Ground state of 6 logarithmic charges on the interval (−1, 3) beside 3 fixed charges

6 classical unit charges move on the interval (−1, 3), with the pair energy −ln|x − x′|. Each also has the energy U(x) = −(3/2) ln|x + 1| − ln|x| − (3/2) ln|x − 3|, from a charge 3/2 fixed at −1, a charge 1 fixed at 0 and a charge 3/2 fixed at 3. Find the lowest energy E₀, and how many charges lie on each side of 0.

Bounds, including the cost of any other n, are rounded outwards (lower ones down, upper ones up). Gaps come from the printed bounds.

With the order fixed, and the number n of charges left of 0, every term is convex, so the energy lies above its tangent plane and a stationary point is that sector's minimum. Following Stieltjes, let y = Π(x − x_i). The force on x_i from the other mobile charges is y″/(2y′), and must equal U′ = −(3/2)/(x + 1) − 1/x − (3/2)/(x − 3). So (x³ − 2x² − 3x)y″ + (8x² − 10x − 6)y′ vanishes at all 6 zeros of y, and is a multiple of y. The leading power fixes the factor as 78x + λ, with λ still free.

Moving 78xy to the left leaves a tridiagonal eigenvalue problem for λ:
1 ↦ −78x
x ↦ −70x² − 10x − 6
x² ↦ −60x³ − 24x² − 18x
x³ ↦ −48x⁴ − 42x³ − 36x²
x⁴ ↦ −34x⁵ − 64x⁴ − 60x³
x⁵ ↦ −18x⁶ − 90x⁵ − 90x⁴
x⁶ ↦ −120x⁶ − 126x⁵
The leading minors of λ minus this matrix, by the three-term recursion, are
λ
λ² + 10λ − 468
λ³ + 34λ² − 1488λ − 11232
λ⁴ + 76λ³ − 2220λ² − 95328λ + 539136
λ⁵ + 140λ⁴ − 236λ³ − 335328λ² − 1276416λ + 66852864
λ⁶ + 230λ⁵ + 9304λ⁴ − 589128λ³ − 24662736λ² + 243679104λ + 4367001600
λ⁷ + 350λ⁶ + 34636λ⁵ + 209832λ⁴ − 94822848λ³ − 1955325312λ² + 36503405568λ + 372417896448

The last has 7 real roots. Each gives a y with a different n, as isolating its zeros in interval arithmetic shows, so every sector is covered. Σx and E use the unrounded zeros.
λ | Σx | zeros | n | E, at least
−171.395 | −2.855 | −0.904, −0.756, −0.57, −0.372, −0.192, −0.061 | 6 | 19.1158
−119.746 | 0.014 | −0.882, −0.701, −0.48, −0.259, −0.084, 2.421 | 5 | 5.3872
−75.252 | 2.486 | −0.852, −0.628, −0.364, −0.126, 1.877, 2.577 | 4 | −4.0515
−38.045 | 4.553 | −0.81, −0.527, −0.208, 1.35, 2.096, 2.652 | 3 | −9.8416
−8.073 | 6.218 | −0.753, −0.38, 0.864, 1.582, 2.211, 2.694 | 2 | −12.5587
17.408 | 7.634 | −0.661, 0.474, 1.091, 1.721, 2.286, 2.723 | 1 | −12.673337
45.103 | 9.172 | 0.25, 0.713, 1.27, 1.839, 2.352, 2.748 | 0 | −10.1348
Each sector attains its E, so −12.673337 ≤ E₀ ≤ −12.673336, with n = 1. Any other n costs at least 0.11 more. For n = 1, y ≈ x⁶ − 7.634x⁵ + 20.41x⁴ − 20.30x³ − 0.3088x² + 10.62x − 3.662.

Cluster bounds, for comparison. Averaging over all subsets of m charges, E is 30/(m(m − 1)) times the mean energy of a subset in the weaker field tU, with t = (m − 1)/5. The same equation gives a subset's minimum. The last column is the gap per pair, relative to the unit coupling.
m | t | best positions | minimum | factor | lower bound | gap
2 | 1/5 | −0.6, 2.405 | −1.49483 | 15 | −22.423 | 65%
3 | 2/5 | −0.633, 1.263, 2.571 | −3.61068 | 5 | −18.054 | 36%
4 | 3/5 | −0.649, 0.809, 1.841, 2.648 | −6.23230 | 5/2 | −15.581 | 19%
5 | 4/5 | −0.657, 0.593, 1.38, 2.123, 2.693 | −9.26907 | 3/2 | −13.904 | 8.2%